Cutting planes from counting electrons and coupling spins: 7 electrons in 6 orbitals of the radical [C]1=CN1 with its C1–C2 bond stretched to 2.20 Å

The radical C₂H₂N (SMILES [C]1=CN1, with its heavy atoms numbered from the left), with its C1–C2 bond stretched from 1.36 to 2.20 Å. Bond lengths in Å: C2–N 1.36. We keep 7 electrons in 6 localized ROHF/def2-SVP orbitals of the doublet, and freeze the other 14. Filled in the mean field: 1 = π(C2–N), 2 = sp(C1), 3 = sp(C2). Half filled: 4 = π*(C1–C2). Empty: 5 = p(C1), 6 = π*(C2–N).

H = Σ h_pq E_pq + ½ Σ (pq|rs)(E_pq E_rs − δ_qr E_ps), where E_pq = a_p†a_q + b_p†b_q, and a and b annihilate up and down electrons. Our bounds are for this finite model, defined by these rounded integrals, with h_pq = h_qp, (pq|rs) = (qp|rs) = (rs|pq) and all others zero. Repulsion integrals under 3 were replaced by their mean field. All energies are in millihartree.
h11 = −2664, h22 = −2582, h33 = −2287, h44 = −2378, h55 = −2460, h66 = −2205, h14 = −73, h16 = 52, h23 = 12, h25 = −57, h35 = 78, h46 = −28
(11|11) = 542, (11|22) = 301, (11|33) = 313, (11|44) = 361, (11|55) = 354, (11|66) = 424, (22|22) = 618, (22|33) = 188, (22|44) = 486, (22|55) = 544, (22|66) = 245, (33|33) = 606, (33|44) = 249, (33|55) = 235, (33|66) = 467, (44|44) = 482, (44|55) = 481, (44|66) = 311, (55|55) = 592, (55|66) = 292, (66|66) = 509
(12|12) = 8, (13|13) = 8, (14|14) = 54, (15|15) = 5, (16|16) = 93, (23|23) = 3, (24|24) = 81, (25|25) = 94, (26|26) = 8, (34|34) = 11, (35|35) = 27, (36|36) = 55, (45|45) = 25, (46|46) = 59, (56|56) = 4
(11|14) = −38, (11|16) = −106, (11|25) = 11, (11|35) = −5, (11|46) = 22, (22|14) = 88, (22|16) = −6, (22|23) = −5, (22|25) = −3, (22|35) = −61, (22|46) = 88, (33|14) = −58, (33|16) = 60, (33|23) = 5, (33|25) = 18, (33|35) = 76, (33|46) = −90, (44|14) = 67, (44|16) = −9, (44|25) = 3, (44|35) = −39, (44|46) = 64, (55|14) = 74, (55|16) = −15, (55|23) = −3, (55|25) = 8, (55|35) = −61, (55|46) = 73, (66|14) = −60, (66|16) = 10, (66|25) = 18, (66|35) = 36, (66|46) = −63
(12|24) = 24, (12|26) = 7, (13|34) = −8, (13|36) = 19, (14|16) = 10, (14|25) = −4, (14|35) = −24, (14|46) = 37, (15|45) = 8, (16|25) = 6, (16|35) = 14, (16|46) = −42, (23|25) = −16, (24|26) = 25, (24|36) = 3, (25|46) = −5, (34|36) = −23, (34|45) = −4, (34|56) = −4, (35|46) = −30, (36|56) = 6, (45|56) = 7

How far can a lower bound on the energy E of the lowest doublet be raised by linear inequalities that can be derived by hand, with no new matrix conditions? The variational 2-RDM (two-electron reduced density matrix) lower bound, or bootstrap, is a semidefinite program. Its unknowns are the one- and two-body moments (expectation values), and it minimizes ⟨H⟩ under conditions that the true state meets. The moments that it finds, the minimizer, need not be those of any state. They can be taken real, and averaged over spin rotations and the changes of orbitals' signs that leave H unchanged. For an open shell, averaging over rotations makes the program smaller but the bound weaker. We start with the sum rules ⟨N⟩ = 7, ⟨E_pq N⟩ = 7⟨E_pq⟩ and ⟨S²⟩ = ¾, and with ⟨O†O⟩ ≥ 0 for every O that removes two electrons (the P condition), adds two (Q) or moves one (G). At each step we try several further conditions, and keep the cheapest that gains at least half as much as the best.

For orbital 1, say, α1 = a1†a1, β1 = b1†b1, α1′ = 1 − α1, n1 = E11, m1 = 2 − n1, S1 is its spin, and z1, s1 and d1 project on zero, single and double occupation. A configuration lists the number of electrons in each orbital. The upper bound comes from a truncated configuration-interaction (CI) trial state, here CISD (up to two electrons moved from 222100), at −10509.790. Its main configurations, with their weights rounded down, are 222100 87.4%, 221011 3.7%, 222001 2.5%, 202120 1.6%, 122101 1.4%, 221110 0.96%. We build several such states with the help of full CI, which is affordable here, and pick one with a small error. Full CI also guides the search, by showing how much is left to gain. Numbers are computed in floating point unless they are called proved. Proved bounds are rounded outwards. Unproved energies and gains can be off by 1 in their last digit, as we round them so that they add up. Working uses the printed numbers, an expectation value given without working uses the unrounded moments, and a 0 may be a small number rounded.

Step 1. P, Q and G give −10533.852, which leaves a gap of 24.062. We show a few of the moments, rounded, in units of 10⁻³. We mostly pick ones that differ a lot from the trial state's, or that a test below depends on.
moment | meaning | trial state | minimizer
d5 | p(C1) doubly occupied | 17 | 27
n5 | electrons in p(C1) | 83 | 200
s4 | π*(C1–C2) singly occupied | 930 | 840
z2 | sp(C1) empty | 17 | 36
m2n5 | holes in sp(C1) times electrons in p(C1) | 65 | 151
S2·S4 | spin correlation of sp(C1) and π*(C1–C2) | 0 | 12
E41 | an electron from π(C2–N) to π*(C1–C2) | 35 | 74
Against the trial state, the minimizer changes the terms of H that move no electrons by +44.85. Among the others, it saves most on moving an electron from π(C2–N) to π*(C1–C2) (−10.92), then an electron from sp(C2) to p(C1) (−9.36), then an electron from π*(C1–C2) to π*(C2–N) (−9.05).

To find the numbered tests, we scan thousands of simple inequalities at the minimizer, and pick a few that it breaks, favouring short ones with a large estimated gain. For contrast, we sometimes add one that it meets.

(1) X = n5 − m2, the electrons in sp(C1) and p(C1) less 2, takes integer values, so X² ≥ X.
⟨X⟩ = ⟨n5 − m2⟩ = 200 − 76 = 124
⟨X²⟩ = ⟨m2 + n5 + 2 z2 + 2 d5 − 2 m2n5⟩ = 76 + 200 + 2(36) + 2(27) − 2(151) = 100
⟨½X(X − 1)⟩ = ½(100) − ½(124) = −12, which is impossible. The trial state gives 4. Mixing in 12/16 ≈ 75% of the trial state would repair it, so alone it can close at most that much of the gap.

(2) The spin of π*(C1–C2) can couple to sp(C1) only while that holds one electron, and S2·S4 is −¾ in a singlet and ¼ in a triplet. So S2·S4 ≤ ¼ s2.
⟨¼ s2 − S2·S4⟩ = ¼(5) − 12 = −10.75, which is impossible. The trial state gives 0.1.

(3) X = α2′ + α4 + α6 − α1′ − β2′ takes integer values, so X(X − 1) ≥ 0.
⟨½X(X − 1)⟩ = ⟨α1′ + β2′ − α1′α2′ + α1′β2′ − α1′α4 − α1′α6 − α2′β2′ + α2′α4 − β2′α4 + α2′α6 − β2′α6 + α4α6⟩ = 31 + 38 − 6 + 5 − 30 − 30 − 36 + 21 − 29 + 10 − 11 + 16 = −21, which is impossible. The trial state gives 4.4. So alone it can close at most 21/25.4 ≈ 83% of the gap.

A triangle inequality says that the probabilities of an occupation pattern on three spin orbitals and of its opposite have a nonnegative sum.
A condition's cost is its number of Lagrange multipliers: one for an equation or inequality, and r(r + 1)/2 for each spin block with r rows, which makes 2034 for P, Q and G. Its gain is the rise in the bound when we add it and solve again.
condition | cost | gain
(1) alone | 1 | 0.241
(2) alone | 1 | 0.914
(3) alone | 1 | 1.244
(1), (2) and (3) | 3 | 1.595
(1) for every choice of orbitals | 15 | 0.241
(2) for every choice of orbitals | 30 | 0.987
all triangle inequalities | 440 | 1.876
We keep (3) alone, and the gap falls to 22.818.

Step 2.
moment | meaning | trial state | minimizer
n5 | electrons in p(C1) | 83 | 186
z1 | π(C2–N) empty | 9 | 21
S3·S5 | spin correlation of sp(C2) and p(C1) | −35 | −70
S4·S5 | spin correlation of π*(C1–C2) and p(C1) | −1 | 28
E53 | an electron from sp(C2) to p(C1) | −170 | −246

(4) The spin of π(C2–N) can't pair fully with π*(C1–C2) and π*(C2–N) at once. They have spin j ≤ 1, and its product with a spin ½ is at least −(j + 1)/2. So S1·(S4 + S6) ≥ −s1.
⟨s1 + S1·S4 + S1·S6⟩ = 17 + (−20) + (−4) = −7, which is impossible. The trial state gives 10.5. So alone it can close at most 7/17.5 ≈ 40% of the gap.

(5) W = S3·S5 − S3·S6 vanishes unless sp(C2) has an unpaired electron. If only orbital 5 has one too, W ≥ −¾, and if only 6 has, W ≥ −¼. If both have, W is 0 in the quartet and ±½√3 in the doublets. So, rounding down, W ≥ −⅞ s3.
⟨⅞ s3 + S3·S5 − S3·S6⟩ = ⅞(80) + (−70) − 14 = −14, which is impossible. The trial state gives 2.1.

(6) Let T = S1 + S4, the spin of π(C2–N) and π*(C1–C2), and R = S − T. They must couple to spin ½, so T·S = ½(S² + T² − R²) is 0 if T² = 0, and otherwise has these ranges: T² = ¾, −¼ to ¾; T² = 2, −½ to 1. So T² − T·S ≥ 0.
⟨T·R⟩ = ⟨S1·S2 + S1·S3 + S1·S5 + S1·S6 + S2·S4 + S3·S4 + S4·S5 + S4·S6⟩ = −1 + (−1) + 4 + (−4) + 9 + (−12) + 28 + (−1) = 22
With T·S = T² + T·R, ⟨T² − T·S⟩ = ⟨−T·R⟩ = −22, which is impossible. The trial state gives 1.7.

condition | cost | gain
(4) alone | 1 | 0.118
(5) alone | 1 | 0.352
(6) alone | 1 | 0.485
(6) for every choice of orbitals | 15 | 0.796
(2) for every choice of orbitals | 30 | 0.296
(4) for every choice of orbitals | 60 | 0.123
(5) for every choice of orbitals | 120 | 0.527
all triangle inequalities | 440 | 0.680
We keep (6) alone, and the gap falls to 22.333.

Step 3.
moment | meaning | trial state | minimizer
n5 | electrons in p(C1) | 83 | 183
z1 | π(C2–N) empty | 9 | 21
z2 | sp(C1) empty | 17 | 32
m2n5 | holes in sp(C1) times electrons in p(C1) | 65 | 139
E64 | an electron from π*(C1–C2) to π*(C2–N) | −175 | −245

(7) W = S2·S6 − 3 S2·S4 vanishes unless sp(C1) has an unpaired electron. If only orbital 6 has one too, W ≥ −¾, and if only 4 has, W ≥ −¾. If both have, W is −½ in the quartet and ½ ± ½√13 in the doublets. So, rounding down, W ≥ −(11/8) s2.
⟨(11/8) s2 + S2·S6 − 3 S2·S4⟩ = (11/8)(10) + (−5) − 3(9) = −18.25, which is impossible. The trial state gives 0.7.

(8) X = α5 + β5 − α2′ takes integer values, so X(X − 1) ≥ 0.
⟨½X(X − 1)⟩ = ⟨α2′ − α2′α5 − α2′β5 + α5β5⟩ = 37 − 34 − 35 + 26 = −6, which is impossible. The trial state gives 1.7. So alone it can close at most 6/7.7 ≈ 78% of the gap.

(9) The spin of π*(C1–C2) can couple to π(C2–N) only while that holds one electron. So S1·S4 ≥ −¾ s1.
⟨¾ s1 + S1·S4⟩ = ¾(18) + (−18) = −4.5, which is impossible. The trial state gives 4.2. So alone it can close at most 4.5/8.7 ≈ 52% of the gap.

(10) An orbital that is empty or doubly occupied acts as a spin ½ (Anderson's pseudospin), which adding a pair flips. W = ¼[(n2 − 1)(n3 − 1) + (E23² + E32²)] is a product of the pseudospins of sp(C1) and sp(C2). It is ¼ or −¾ if neither is singly occupied, and otherwise 0. So W ≤ ¼(1 − s3).
⟨¼(1 − s3) − W⟩ = ⟨¼ m2 + ½ z3 − ¼ m2m3 − ½ E32²⟩ = ¼(74) + ½(20) − ¼(67) − ½(14) = 4.75, so it holds. The trial state gives 10.1.

condition | cost | gain
(7) alone | 1 | 0.129
(8) alone | 1 | 0.170
(9) alone | 1 | 0.104
(7), (8) and (9) | 3 | 0.362
(8) for every choice of orbitals | 30 | 0.170
(9) for every choice of orbitals | 30 | 0.124
(10) for every choice of orbitals | 30 | 0.000
(7) for every choice of orbitals | 120 | 0.147
(5) for every choice of orbitals | 120 | 0.196
all triangle inequalities | 440 | 0.357
We keep (7), (8) and (9), and the gap falls to 21.971.

Step 4. The unit is now 10⁻⁴.
moment | meaning | trial state | minimizer
n5 | electrons in p(C1) | 828 | 1794
s4 | π*(C1–C2) singly occupied | 9304 | 8438
z2 | sp(C1) empty | 172 | 317
S2·S4 | spin correlation of sp(C1) and π*(C1–C2) | 0 | 49
E53 | an electron from sp(C2) to p(C1) | −1700 | −2491
Against the trial state, the minimizer changes the terms of H that move no electrons by +43.27. Among the others, it saves most on moving an electron from sp(C2) to p(C1) (−11.20), then an electron from π*(C1–C2) to π*(C2–N) (−9.89), then an electron from π(C2–N) to π*(C1–C2) (−8.03).

(11) While sp(C1) holds one electron, the other orbitals have spin 0 or 1, to make ½ in all. Then S2·S = ½(S² + S2² − (S − S2)²) is ¾ or −¼. So S2·S ≤ ¾ s2.
⟨S2·S⟩ = ⟨¾ s2 + S1·S2 + S2·S3 + S2·S4 + S2·S5 + S2·S6⟩ = ¾(98) + (−21) + 34 + 49 + 43 + 11 = 189.5
⟨¾ s2 − S2·S⟩ = ¾(98) − 189.5 = −116, which is impossible. The trial state gives 3.

(12) The spin of p(C1) can couple to sp(C1) only while that holds one electron. So S2·S5 ≤ ¼ s2.
⟨¼ s2 − S2·S5⟩ = ¼(98) − 43 = −18.5, which is impossible. The trial state gives 4.3. So alone it can close at most 18.5/22.8 ≈ 81% of the gap.

condition | cost | gain
(11) alone | 1 | 0.329
(12) alone | 1 | 0.073
(11) and (12) | 2 | 0.374
(11) for every choice of orbitals | 6 | 0.329
(12) for every choice of orbitals | 30 | 0.245
(5) for every choice of orbitals | 120 | 0.108
all triangle inequalities | 440 | 0.062
We keep (11) alone, and the gap falls to 21.642.

Step 5. The unit is now 10⁻³.
moment | meaning | trial state | minimizer
n5 | electrons in p(C1) | 83 | 185
s4 | π*(C1–C2) singly occupied | 930 | 835
m3n5 | holes in sp(C2) times electrons in p(C1) | 51 | 165
S4·S5 | spin correlation of π*(C1–C2) and p(C1) | −1 | 24
E53 | an electron from sp(C2) to p(C1) | −170 | −245

(13) Let T = S3 + S5, the spin of sp(C2) and p(C1), and R = S − T. They must couple to spin ½, so T·S = ½(S² + T² − R²) is 0 if T² = 0, and otherwise has these ranges: T² = ¾, −¼ to ¾; T² = 2, −½ to 1. So T² − T·S ≥ 0.
⟨T·R⟩ = ⟨S1·S3 + S2·S3 + S3·S4 + S3·S6 + S1·S5 + S2·S5 + S4·S5 + S5·S6⟩ = −2 + (−2) + (−14) + 15 + 6 + 3 + 24 + (−8) = 22
With T·S = T² + T·R, ⟨T² − T·S⟩ = ⟨−T·R⟩ = −22, which is impossible. The trial state gives 2.3.

(14) X = α5 + β5 − β2′ − β3′ takes integer values, so X(X − 1) ≥ 0.
⟨½X(X − 1)⟩ = ⟨β2′ + β3′ + β2′β3′ − β2′α5 − β2′β5 − β3′α5 − β3′β5 + α5β5⟩ = 33 + 63 + 14 − 31 − 28 − 20 − 63 + 26 = −6, which is impossible. The trial state gives 8.3. So alone it can close at most 6/14.3 ≈ 42% of the gap.

condition | cost | gain
(13) alone | 1 | 0.442
(14) alone | 1 | 0.246
(13) and (14) | 2 | 1.034
(13) for every choice of orbitals | 15 | 0.442
(12) for every choice of orbitals | 30 | 0.123
(14) for every choice of orbitals | 60 | 0.246
(5) for every choice of orbitals | 120 | 0.067
We keep (13) and (14), and the gap falls to 20.608.

Erdahl's T1 condition is ⟨O†O + OO†⟩ ≥ 0 for any sum O of products of three annihilators. The three-body terms cancel. T2 is like T1, but for products of a creator followed by two annihilators. T2′ extends T2 by letting each of its two squares add its own single annihilators, on any of the same orbitals, to O.
These five additions cost 8, and close 14% of the gap. Leaving out each addition in turn would lose 0.000, 0.161, 0.431, 0.866 and 1.034. So (3) could now be dropped. For comparison, P, Q and G would leave 12.675 with all of T1 at a cost of 2695, or 5.886 with all of T2′ at a cost of 30201. On top of all of T2′, our inequalities would still gain 0.025, so it doesn't imply them all.

For the member of the multiplet with Sz = S, which S₊ annihilates, instead of the average over rotations, P, Q and G alone would cost 5772 and leave an energy gap of 14.036.

For the conditions that we kept, the Lagrange multipliers write H as a constant plus terms with nonnegative expectation values (a sum-of-squares certificate, too long to print). Rounding them and the trial state, checking in exact arithmetic and rounding the result outwards proves −10530.398 ≤ E ≤ −10509.789.
Evaluating the certificate in the trial state shows where the remaining gap is, rounded so as to add up: 1.477 in P, 6.607 in Q, 11.383 in G, 0.038 in (6), 0.218 in (7), (8) and (9), 0.023 in (11) and 0.862 in (13) and (14). The other condition has under 0.001. Full CI gives −10513.198, so 3.408 of the gap is the trial state's own error.